Building the Kantorovich potential of five electrons on 10 sites of a triangular lattice

A finite lattice model has five electrons, at most two per site. Along two unit vectors at 60°, the sites are A (1,0), B (1,1), C (2,1), D (0,2), E (1,2), F (0,3), G (1,3), H (1,4), J (2,4), K (2,5):

  A
   B C
  D E
   F G
      H J
         K

The Coulomb pair energy 36/r is rounded to w = 36, 21, 18, 14, 12, 10, 10, 9, 8, 8, 6 at squared distances r² = 1, 3, 4, 7, 9, 12, 13, 16, 19, 21, 31. A pair on one site has w = 50. The mean occupations are ρ = A 0.4, B 0.7, C 1.4, D 0.4, E 0.7, F 0.3, G 0.4, H 0.3, J 0.2, K 0.2. A plan is a mixture of configurations (lists of occupied sites) with these means, and V is the least mean repulsion of any plan. No quantum state with these occupations has less.

The pair energies are
   A  B  C  D  E  F  G  H  J  K
A 50 36 21 21 18 14 12  9  8  6
B    50 36 36 36 21 18 12 10  8
C       50 21 36 18 21 14 12  9
D          50 36 36 21 14 10  8
E             50 36 36 18 14 10
F                50 36 21 14 10
G                   50 36 21 14
H                      50 36 21
J                         50 36
K                            50

Given any potential u on the sites, call a configuration's repulsion minus its sum of u its net energy. If c is the lowest of the 1452 net energies, averaging gives V ≥ c + Σ u_i ρ_i. Start from the Hartree potential Σ_j w_ij ρ_j, rounded: u = A 110, B 160, C 159, D 135, E 168, F 126, G 129, H 97, J 81, K 63. The lowest is ACEEH, with c = 238 − 110 − 159 − 168 − 168 − 97 = −464, so V ≥ −464 + 697.5 = 233.5.

If every lowest configuration has at most k electrons in a set S, but ρ(S) > k, raising u on S by δ gains δ(ρ(S) − k), until a fuller configuration ties. Each step scans many sets for an S with a large gain. It lists the configurations that are lowest, then one that ties with them soonest and its present net energy. A site written twice counts double, and is raised by 2δ.
1. S = BCDFJK has ρ = 3.2 but gets 1 from ACEEH. ACCDG has 3 there, at 230 − 110 − 159 − 159 − 135 − 129 = −462, so δ = 2/2 = 1. Now u = (110, 161, 160, 136, 168, 127, 129, 97, 82, 64), c = −465, V ≥ 235.7.
2. S = K has ρ = 0.2 but gets none from ACCDG, ACEEH, BBCFH, BCCDG, BCCFH, BCEFH, BCEFJ. BCEFK has 1 there, at 220 − 161 − 160 − 168 − 127 − 64 = −460, so δ = 5. Now u = (110, 161, 160, 136, 168, 127, 129, 97, 82, 69), c = −465, V ≥ 236.7.
3. S = DHJK has ρ = 1.1 but gets 1 from ACCDG, ACEEH, BBCFH, BCCDG, BCCFH, BCEFH, BCEFJ, BCEFK. ACDEH has 2 there, at 208 − 110 − 160 − 136 − 168 − 97 = −463, so δ = 2. Now u = (110, 161, 160, 138, 168, 127, 129, 99, 84, 71), c = −467, V ≥ 236.9.
4. S = AABBCCDEHJJKK has ρ = 7.2 but gets at most 7 from ACCDG, ACDEH, ACEEH, BBCFH, BCCDG, BCCFH, BCDEH, BCDGK, BCEFH, BCEFJ, BCEFK. BBCFJ has 8 there, at 228 − 161 − 161 − 160 − 127 − 84 = −465, so δ = 2. Now u = (114, 165, 164, 140, 170, 127, 129, 101, 88, 75), c = −481, V ≥ 237.3.

The lowest configurations can now be mixed into ρ, and such a plan attains the bound:
probability | configuration | repulsion | sum of u
0.3 | ACEEH | 21 + 18 + 18 + 9 + 36 + 36 + 14 + 50 + 18 + 18 = 238 | 719
0.2 | BCCDG | 36 + 36 + 36 + 18 + 50 + 21 + 21 + 21 + 21 + 21 = 281 | 762
0.1 | ACCDG | 21 + 21 + 21 + 12 + 50 + 21 + 21 + 21 + 21 + 21 = 230 | 711
0.1 | BBCFJ | 50 + 36 + 21 + 10 + 36 + 21 + 10 + 18 + 12 + 14 = 228 | 709
0.1 | BCCFJ | 36 + 36 + 21 + 10 + 50 + 18 + 12 + 18 + 12 + 14 = 227 | 708
0.1 | BCDGK | 36 + 36 + 18 + 8 + 21 + 21 + 9 + 21 + 8 + 14 = 192 | 673
0.1 | BCEFK | 36 + 36 + 21 + 8 + 36 + 18 + 9 + 36 + 10 + 10 = 220 | 701
Hence V = 0.3·238 + 0.2·281 + 0.1·230 + 0.1·228 + 0.1·227 + 0.1·192 + 0.1·220 = 237.3, which is 111.64 below the mean field, ½Σ_ij w_ij ρ_i ρ_j = 348.94. Relative to that 111.64, the gap was 3.4% initially, 1.4% after step 1, 0.54% after step 2 and 0.36% after step 3.

Since c doesn't depend on ρ, the same u is a tangent bound for every other density:
charge moved | tangent bound | exact | an optimal plan
0.1 from F to A | 237.3 − 0.1·13 = 236 | 236.3 | 0.25 ACEEH + 0.2 ACCDG + 0.1 BBCFJ + 0.1 BBCGK + 0.1 BCCDG + 0.05 ACEEK + 0.05 BCCDH + 0.05 BCCFJ + 0.05 BCDEJ + 0.05 BCEFK
0.3 from A to F | 237.3 + 0.3·13 = 241.2 | 243.5 | 0.3 BCEFH + 0.2 BCEFJ + 0.1 ACCDG + 0.1 BCCDG + 0.1 BCEFK + 0.1 CCDEG + 0.1 CCDGK
0.3 from C to B | 237.3 + 0.3·1 = 237.6 | 239.2 | 0.2 BBCFJ + 0.2 BCDEH + 0.1 ACCDG + 0.1 ACDEG + 0.1 ACEEH + 0.1 ACEEK + 0.1 BBCFG + 0.1 BBCGK
0.3 from H to A | 237.3 + 0.3·13 = 241.2 | 244.7 | 0.3 ACCDG + 0.2 ABCEF + 0.2 ACEEK + 0.1 BBCEJ + 0.1 BBCFJ + 0.1 BCCDG